Temple–Kato bounds from the top down for a linear-plus-quadratic potential in three dimensions

A particle in three dimensions has H = −∇² + V with V = r²/10 + r/4 (ħ²/2m = 1). E₀ < E₁ < … are its levels with angular momentum ℓ = 1. Starting from a crude lower bound on E₂, enclose E₁ and then E₀.

Bounds are rounded outwards (lower ones down, upper ones up), and energy variances are rounded up. Gaps and percentages come from the rounded numbers as printed.

Writing ψ = rYf(r), with Y a spherical harmonic, makes f a radial function in 5 dimensions, with ∇²f = f″ + 4f′/r and weight r⁴.

The isotonic potential V₀ = 25r²/256 − 63/(64r²) has levels eₙ = (5/16)(4n + 17/4). Since
  r²(V − V₀ − 3/4) = 3r⁴/1280 + r³/4 − 3r²/4 + 63/64 = (r − 2)²(3r²/1280 + 83r/320 + 479/2240) + (9/140)(r − 17/12)² ≥ 0
min–max gives E₂ ≥ 245/64 + 3/4 = 293/64 > 73/16.

Write η for a state's mean energy and σ² for its variance. For χ = (r − 5/2)φ with φ = r³ e^(−2r), (H − 4)χ = (r³/10 − 69r/8 + 44 − 78/r + 45/r²)φ. Averaging over the normalized φ², ⟨rⁿ⁺¹⟩/⟨rⁿ⟩ = (n + 11)/4, so ⟨1/r⁴⟩ = 16/315, ⟨1/r³⟩ = 4/45, ⟨1/r²⟩ = 8/45, ⟨1/r⟩ = 2/5, ⟨r⟩ = 11/4, ⟨r²⟩ = 33/4, ⟨r³⟩ = 429/16, ⟨r⁴⟩ = 3003/32 and ⟨r⁶⟩ = 45045/32. Then
  ‖χ‖² = ⟨r² − 5r + 25/4⟩ = 33/4 − 55/4 + 25/4 = 3/4
  (χ, (H − 4)χ) = ⟨r⁴/10 − r³/4 − 69r²/8 + 1049r/16 − 188 + 240/r − 225/(2r²)⟩ = 3003/320 − 429/64 − 2277/32 + 11539/64 − 188 + 96 − 20 = −57/320
  ‖(H − 4)χ‖² = ⟨r⁶/100 − 69r⁴/40 + 44r³/5 + 18813r²/320 − 750r + 6563/2 − 30561/(4r) + 10044/r² − 7020/r³ + 2025/r⁴⟩ = 9009/640 − 207207/1280 + 4719/20 + 620829/1280 − 4125/2 + 6563/2 − 30561/10 + 8928/5 − 624 + 720/7 = 589/1120
so η₁ = 4 + (−57/320)/(3/4) = 301/80 and σ₁² = (589/1120)/(3/4) − (19/80)² < 0.645. As (H − E₁)(H − 73/16) ≥ 0, E₁ ≥ 301/80 − 0.645/(73/16 − 301/80) = 473/160 > 2.95.

Now E₁ ≥ 47/16 serves in Temple's inequality for the lowest level. For f = (1 + 4r)φ with φ = e^(−3r/2), (H − 2)f = (2r³/5 + 11r²/10 − 67r/4 + 127/4 − 10/r)φ. Averaging over the normalized φ², ⟨rⁿ⁺¹⟩/⟨rⁿ⟩ = (n + 5)/3, so ⟨1/r²⟩ = 3/4, ⟨1/r⟩ = 3/4, ⟨r⟩ = 5/3, ⟨r²⟩ = 10/3, ⟨r³⟩ = 70/9, ⟨r⁴⟩ = 560/27, ⟨r⁵⟩ = 560/9 and ⟨r⁶⟩ = 5600/27. Then
  ‖f‖² = ⟨16r² + 8r + 1⟩ = 160/3 + 40/3 + 1 = 203/3
  (f, (H − 2)f) = ⟨8r⁴/5 + 24r³/5 − 659r²/10 + 441r/4 − 33/4 − 10/r⟩ = 896/27 + 112/3 − 659/3 + 735/4 − 33/4 − 15/2 = 509/27
  ‖(H − 2)f‖² = ⟨4r⁶/25 + 22r⁵/25 − 1219r⁴/100 − 229r³/20 + 27393r²/80 − 8685r/8 + 21489/16 − 635/r + 100/r²⟩ = 896/27 + 2464/45 − 34132/135 − 1603/18 + 9131/8 − 14475/8 + 21489/16 − 1905/4 + 75 = 2861/144
so η = 2 + (509/27)/(203/3) = 4163/1827 and σ² = (2861/144)/(203/3) − (509/1827)² < 0.216. Thus E₀ ≥ 4163/1827 − 0.216/(47/16 − 4163/1827) > 1.95.

Since E₀ ≤ 4163/1827, also (H − 4163/1827)(H − E₁) ≥ 0, and χ gives Kato's E₁ ≤ 301/80 + 0.645/(301/80 − 4163/1827) < 4.20.

So 1.95 ≤ E₀ ≤ 2.28, a gap of 15% of the height above the bottom of the well. Numerically (uncertified) E₀ ≈ 2.217. On the same scale the lower bound misses it by 12%, and the upper by 2.8%. The interval 2.95 ≤ E₁ ≤ 4.20, around the numerical 3.685, is 85% of the numerical spacing.